Boundary terms in a cluster bound for the Hubbard model on the square lattice at n = 1

Spin-½ electrons move on an infinite two-dimensional lattice. The bond vectors, in the lattice basis, are (1,0), (0,1). Each site has four bonds.

  H = −Σ_bonds t T_ij + Σ_sites (U/2) q_i²,

with T_ij = Σ_σ (c†_iσ c_jσ + h.c.) and q_i = n_i − 1. Here t = 1 and U = 8. There is n = 1 electron per site, and e is the ground-state energy per site.

Take the cluster 00 01 02 10 11, with sites numbered 1 to 5 in that order. Sites are named by position, so 10 is the site at (1,0). Which equalities between the means of equivalent operators raise its lower bound on e most, once the weights of H's own terms are optimized?

Bounds are rounded outwards (lower ones down, upper ones up). Gaps and percentages come from the printed numbers.

Averaging a ground state over the lattice's symmetries keeps its energy and gives equivalent terms equal means. So if a cluster operator h has the same total coefficient, for each type of term, as one cell of H, then e = ⟨h⟩, which is at least the lowest level λ of h over all sectors of particle number and Sᶻ. Particle–hole symmetry makes a chemical potential unnecessary. A cluster's means refer to the lowest state of h, or to a mixture if there are several. The cluster has the bonds 12 14 23 25 45. Equal weights give
  h = −0.4(T_12 + T_14 + T_23 + T_25 + T_45) + 0.8(q_1² + q_2² + q_3² + q_4² + q_5²),
and e ≥ −1.0494. The largest sector has 100 states. Some of the means that should agree are (uncertified)
  q_1² 0.151, q_2² 0.220, q_3² 0.138, q_4² 0.183, q_5² 0.151;
  T_12 0.628, T_14 0.921, T_23 1.208, T_25 0.628, T_45 0.921.
The optimized weights round to
  h = −1.11(T_12 + T_25)/2 − 0.58(T_14 + T_45)/2 − 0.31 T_23 + 1.08(q_1² + q_5²)/2 + 2.39 q_2² − 0.04 q_3² + 0.57 q_4².
With 0, 1, 2, … electrons the lowest levels are about 4.00, 1.28, 0.03, −0.50, −0.911, −0.915, −0.911, −0.50, 0.03, 1.28, 4.00. The proved minimum gives e ≥ −0.9146. A separate certificate, not shown, has less rounded coefficients, and its own minimum over all particle numbers gives −0.9144.

Upper bounds come from trial states. Uncorrelated sites, filled at random so as to minimize just the on-site terms, have energy 0. A Hartree–Fock state in a doubled cell (local spins up to 0.45, hardly any net spin) gives e ≤ −0.4658. Separate strips holding 7/8 of the bonds, in matrix-product states of bond dimension 120, give e ≤ −0.4663. A gap is the distance from a lower bound to −0.4663, relative to the energy 0.4663 gained over the uncorrelated sites.

If operators F and G are equivalent in the lattice, a multiple of F − G may be added to h, and the best one forces ⟨F⟩ = ⟨G⟩. We write S_i for the spin at i, X_ij = Σ_σ (c†_iσ c_jσ + h.c.)(n_i,−σ − ½), Y_ij = Σ_σ (c†_iσ c_jσ + h.c.)(n_i,−σ − n_j,−σ)² and S_ij = ½ c†_i σ c_j + h.c. (σ being the Pauli matrices). For the five types of operator whose means disagree most, among simple ones on up to three orbitals, imposing just the most violated relation gives
  S_4·S_15 − S_2·S_35, with mean 0.308: e ≥ −0.8865;
  X_15 − X_35, with mean 0.119: e ≥ −0.8848;
  Y_14 − Y_23, with mean 0.112: e ≥ −0.8967;
  q_5² T_23 − q_1² T_45, with mean 0.089: e ≥ −0.8961;
  S_1·S_35 − S_3·S_15, with mean 0.067: e ≥ −0.9038.
Each step below makes such trials and keeps the best, reoptimizing all coefficients. An arrow is a translation, and ~ another symmetry.
step | F | G | their sites | ⟨F⟩, ⟨G⟩ before | both after | lower bound | its rise as a share of the starting gap
1 | X_15 | X_35 | 00 11 ~ 02 11 | 0.137, 0.018 | 0.097 | −0.8848 | 6.6%
2 | X_51 | X_53 | 11 00 ~ 11 02 | 0.120, 0.008 | 0.077 | −0.8676 | 3.8%
3 | S_4·S_15 | S_2·S_35 | 10 00 11 ~ 01 02 11 | 0.053, −0.118 | −0.048 | −0.8575 | 2.3%
4 | Y_25 | Y_12 | 01 11 ~ 00 01 | 0.655, 0.598 | 0.626 | −0.8495 | 1.8%
5 | q_4² S_2·S_5 | q_5² S_2·S_3 | 10 01 11 ~ 11 01 02 | −0.017, −0.049 | −0.037 | −0.8430 | 1.5%
6 | S_1·S_24 | S_2·S_15 | 00 01 10 ~ 01 00 11 | −0.029, −0.097 | −0.061 | −0.8385 | 1.0%
7 | S_1·S_4 | S_4·S_5 | 00 10 ~ 10 11 | −0.253, −0.330 | −0.311 | −0.8351 | 0.8%
8 | S_1·S_24 | S_4·S_15 | 00 01 10 ~ 10 00 11 | −0.045, −0.097 | −0.084 | −0.8309 | 0.9%
9 | S_1·S_2 | S_2·S_3 | 00 01 → 01 02 | −0.276, −0.325 | −0.301 | −0.8295 | 0.3%

Optimizing the weights of H's terms imposes 8 relations and gives −0.9144. Whole families, with P_ij = c†_i↑ c†_i↓ c_j↓ c_j↑ + h.c. and R_kij = c†_k↑ c†_k↓ (c_i↓ c_j↑ + c_j↓ c_i↑) + h.c., add to that:
family | more relations | lower bound | share of that gap closed
+ q_k² S_i·S_j | 18 | −0.8625 | 12%
+ X_ij | 6 | −0.8650 | 11%
+ S_k·S_ij | 6 | −0.8685 | 10%
+ q_k² T_ij | 12 | −0.8778 | 8.2%
+ R_kij | 6 | −0.8838 | 6.8%
+ q_i² q_j² | 6 | −0.8880 | 5.9%
+ P_ij | 6 | −0.8896 | 5.5%
+ q_k T_ij | 6 | −0.8916 | 5.1%
+ Y_ij | 4 | −0.8921 | 5.0%
+ q_i q_j | 6 | −0.8943 | 4.5%
+ S_i·S_j | 6 | −0.8955 | 4.2%
+ the families on up to two orbitals together | 34 | −0.8449 | 16%
+ the families on up to three orbitals together | 82 | −0.8082 | 24%
The first eight families' largest mismatches at the optimized weights are q_4² S_3·S_5 0.011 against q_3² S_2·S_4 −0.021; X_15 0.137 against X_35 0.018; S_4·S_15 0.059 against S_2·S_35 −0.249; q_5² T_23 0.145 against q_1² T_45 0.056; R_524 0.133 against R_235 0.102; q_1² q_4² 0.073 against q_2² q_3² 0.055; P_24 −0.005 against P_15 −0.023; q_2 T_35 −0.102 against q_5 T_24 −0.133.
The last row took 6 s from a warm start, and the nine chosen relations reach 80% of its gain over their starting point.

The gap 0.3419 of the best bound splits among the terms of H by the difference of their uncertified means:
term | coefficient per site | mean in the bound | in the best trial state | part of the gap
q_i² | 4 | 0.1597 | 0.0942 | −0.262
T_ij | −2 | 0.7235 | 0.4216 | 0.604

Result: −0.8082 ≤ e ≤ −0.4663, a gap of 73%. The lower bound comes from adding the families on up to three orbitals together, by a separate certificate that is not shown.